A particle in a convex heptagon

The vertices are A(3, 0), B(5, 1), C(6, 2), D(6, 3), E(3, 5), F(2, 4) and G(0, 1). Bound the lowest eigenvalue λ of the continuum −∇² with hard walls.

Bounds are rounded outwards (lower ones down, upper ones up), and mean energies are rounded up. Gaps and errors come from the printed bounds.

Each side has a linear function d that vanishes on it, and a point's distance from it is d/|∇d|.

side | function | length | value at (3, 2) | length/distance
AB | d₁ = 2y + 3 − x | √5 | 4 | 5/4
BC | d₂ = y + 4 − x | √2 | 3 | 2/3
CD | d₃ = 6 − x | 1 | 3 | 1/3
DE | d₄ = 21 − 2x − 3y | √13 | 9 | 13/9
EF | d₅ = x + 2 − y | √2 | 3 | 2/3
FG | d₆ = 3x + 2 − 2y | √13 | 7 | 13/7
GA | d₇ = x + 3y − 3 | √10 | 6 | 5/3

The area is S = 17.5, the perimeter P = 16.4379, and the last column adds up to Q = 7.8849. As 13d₁ + 4d₄ + 7d₆ = 137, the inradius is R ≤ 137/(13√5 + 4√13 + 7√13) ≤ 1.994. With j = 2.4048255… the first zero of J₀, the classical inequalities for convex regions give:

name | inequality | bound
Hersch | λ ≥ (π/2R)² | 0.6205
Makai | λ ≥ (πP/4S)² | 0.5442
Faber–Krahn | λ ≥ πj²/S | 1.038
Pólya–Szegő | λ ≤ j²Q/2S | 1.303
Pólya | λ ≤ (πP/2S)² | 2.177

Next, |∇ψ|² = (1/13)(2∂xψ + 3∂yψ)² + (1/13)(3∂xψ − 2∂yψ)². The longest chords in these directions are (15/11)×(2, 3) (between E and (3/11, 10/11)) and (6/5)×(3, −2) (between F and (28/5, 8/5)). On a chord t×v, the squared derivative along v costs at least π²/t², so λ ≥ π²(121/2925 + 25/468) ≥ 0.9355.

Barta's bound is the infimum of −∇²φ/φ for a positive φ. With φ = d₁^0.4 d₂^0.6 d₄ d₆ d₇^0.7 that ratio is

1.2/d₁² + 0.48/d₂² + 2.1/d₇² − 1.44/(d₁d₂) + 3.2/(d₁d₄) + 5.6/(d₁d₆) − 2.8/(d₁d₇) + 1.2/(d₂d₄) + 6/(d₂d₆) − 1.68/(d₂d₇) + 15.4/(d₄d₇) + 4.2/(d₆d₇).

Exact Bernstein coefficients on 15 triangles show it to be at least 0.844. At (3.3, 2.1), where d = (3.9, 2.8, 2.7, 8.1, 3.2, 7.7, 6.6), it is 0.8465. This bound is below Faber–Krahn's.

Crouzeix–Raviart elements prove λ₂ ≥ 2.52, so Temple's bound is mean − variance/(2.52 − mean). The trial states are d₁d₂d₃d₄d₅d₆d₇ times a polynomial. The mean energy and variance below belong to the polynomial that is best for Temple, and Rayleigh's upper bound has its own.

degree | terms | mean | variance | Temple | Rayleigh | gap/Rayleigh | time
0 | 1 | 1.328 | 1.3718 | 0.177 | 1.328 | 87% | 10 ms
1 | 3 | 1.290 | 1.147 | 0.357 | 1.285 | 72% | 10 ms
2 | 6 | 1.239 | 1.02 | 0.442 | 1.187 | 63% | 20 ms
4 | 15 | 1.225 | 0.8688 | 0.554 | 1.158 | 52% | 30 ms
6 | 28 | 1.252 | 0.723 | 0.681 | 1.148 | 41% | 50 ms
8 | 45 | 1.312 | 0.633 | 0.787 | 1.1446 | 31% | 80 ms

Lehmann–Goerisch with 956 quintic finite-element functions gives 1.141634 ≤ λ ≤ 1.141636. Measured from the latter, Temple's error at degree 8 is about 120 times Rayleigh's. At F, with 168.7°, ψ grows as r^1.07, but these polynomials as r².